Band bottom of a body-centred tetragonal array of antidots with space group I4mm

A particle in the infinite continuum has H = −∇²/(4π²) + V. The cell is spanned by perpendicular vectors of lengths 1, 1 and 0.8, with the extra translation (1/2, 1/2, 1/2). With centres in fractional coordinates, V = 6 in cubes of side 0.12 (parallel to the axes) centred at (0, 1/4, 1/2), (0, 3/4, 1/2), (1/4, 0, 1/2) and (1/4, 1/2, 0); V = 6 in cubes of side 0.18 (parallel to the axes) centred at (0, 0.35, 1/8), (0, 0.65, 1/8), (0.15, 1/2, 5/8) and (0.35, 0, 1/8); and V = 0 elsewhere. Bound its least energy E₀.

Bounds are rounded outwards (lower ones down, upper ones up), and each term in a sum's upper bound is rounded up. Percentage widths come from the printed numbers.

The cubes fill f = 8×0.12³/0.8 ≈ 0.01728 and 8×0.18³/0.8 ≈ 0.05832 of the cell. So ⟨V⟩ ≈ 0.4536, its variance is σ² ≈ 2.516, and 0 ≤ E₀ ≤ 0.454. Wave vectors are listed in the reciprocal basis, so exp(2πi G·r) is periodic for integers G = (h, j, l) with h + j + l even, and |G|² = h² + j² + 1.5625l². The ground state is periodic, and every wave but the constant has kinetic energy t = |G|² ≥ 2. Temple's bound is ⟨V⟩ − σ²/(2 − ⟨V⟩) ≥ −1.18, no better than min V. Capping all those t at 2 lowers H to 2 + V minus 2 times the projector on the constant. So E is a lower bound if 2 + V − E is positive, with harmonic mean at least 2. At E = 0.115 that mean is 1/(0.01728/7.885 + 0.05832/7.885 + 0.9244/1.885) ≈ 2.0001.

The Fourier coefficients are V(G) = Σ V f F S, where F is the product of sin x/x at x = π × side × each Cartesian component of G, and S is the mean of exp(−2πi G·r) over the centres. Let w sum |V(G)|² over a set of equivalent G, so that by Parseval the w total σ². Off the constant, H ≥ t, so by the Schur complement any E below 2 with Σ w/(t − E) ≤ ⟨V⟩ − E is a lower bound. Try E = 0.113, with F and w calculated from unrounded values:

G | count | t | F | S | w | w/(t − 0.113) ≤
(1, 1, 0) | 4 | 2 | 0.954, 0.898 | 0, −0.588 | 0.1364 | 0.0723
(1, 0, 1) | 8 | 2.5625 | 0.941, 0.871 | −0.5, 0.146 − 0.146i | 0.015922 | 0.0066
(2, 0, 0) | 4 | 4 | 0.908, 0.800 | 0, 0.345 | 0.0374 | 0.0097
(0, 0, 2) | 2 | 6.25 | 0.858, 0.699 | 1, −i | 0.1354 | 0.0221
(2, 1, 1) | 16 | 6.5625 | 0.854, 0.697 | 0.5, −0.317 + 0.317i | 0.113 | 0.0176
(2, 2, 0) | 4 | 8 | 0.824, 0.640 | −1, −0.309 | 0.0957 | 0.0122
(1, 1, 2) | 8 | 8.25 | 0.818, 0.627 | 0, 0.588i | 0.1332 | 0.0164
(3, 1, 0) | 8 | 10 | 0.781, 0.554 | 0, 0.182 | 0.00992 | 0.0011

The remaining 1.839, or 73% of σ², has t ≥ 10.25 and adds at most 0.1815. The total, 0.3395, is under ⟨V⟩ − E ≥ 0.3405, so E₀ ≥ 0.113, which is worse than 0.115.

Now keep all waves below t = Λ, and write [g] for a function's matrix in them. Schur's bound subtracts ([V²] − [V]²)/(Λ − E) from [V]. Capping the kinetic energy at Λ replaces [V] by [1/(Λ + V − E)]⁻¹ − Λ + E, since a positive g is at least [1/g]⁻¹. Either way, E is a lower bound if t plus that matrix has no eigenvalue below E.

waves | Λ | Ritz (upper) | Schur | capped | width/(⟨V⟩ − E₀) | time
1 | 2 | 0.46 | −0.54 | 0.11 | 235% | 3 ms
17 | 6.25 | 0.38 | 0.07 | 0.22 | 107% | 5 ms
47 | 10 | 0.338 | 0.216 | 0.256 | 55% | 9 ms
167 | 22.25 | 0.312 | 0.283 | 0.287 | 17% | 73 ms
369 | 38.6 | 0.308 | 0.294 | 0.295 | 8.7% | 0.5 s
995 | 72 | 0.3047 | 0.2998 | 0.3000 | 3.2% | 11 s

So 0.3000 ≤ E₀ ≤ 0.3047. The table's percentages take ⟨V⟩ − E₀ as 0.1489. From 167 waves on, the width falls about as Λ^−1.4. The Ritz state has kinetic energy 0.10, and 1.1% and 2.3% of its weight in the two sets of cubes, which fill 1.7% and 5.8%.

Second-order perturbation theory has Σw/t ≈ 0.0682 + 0.0062 + 0.0094 + 0.0217 + 0.0172 + 0.0120 + 0.0161 + 0.0010, plus at most 0.1795. Its energy, in [0.122, 0.302], isn't placed on either side of E₀ by these bounds.

At other strengths:

V scaled by | ⟨V⟩ | capped, one wave | E₀ from 369 waves
−1 | −0.454 | −4.216 | [−0.868, −0.821]
0.25 | 0.113 | 0.066 | [0.1001, 0.1013]
1 | 0.454 | 0.115 | [0.295, 0.308]
4 | 1.814 | 0.140 | [0.574, 0.638]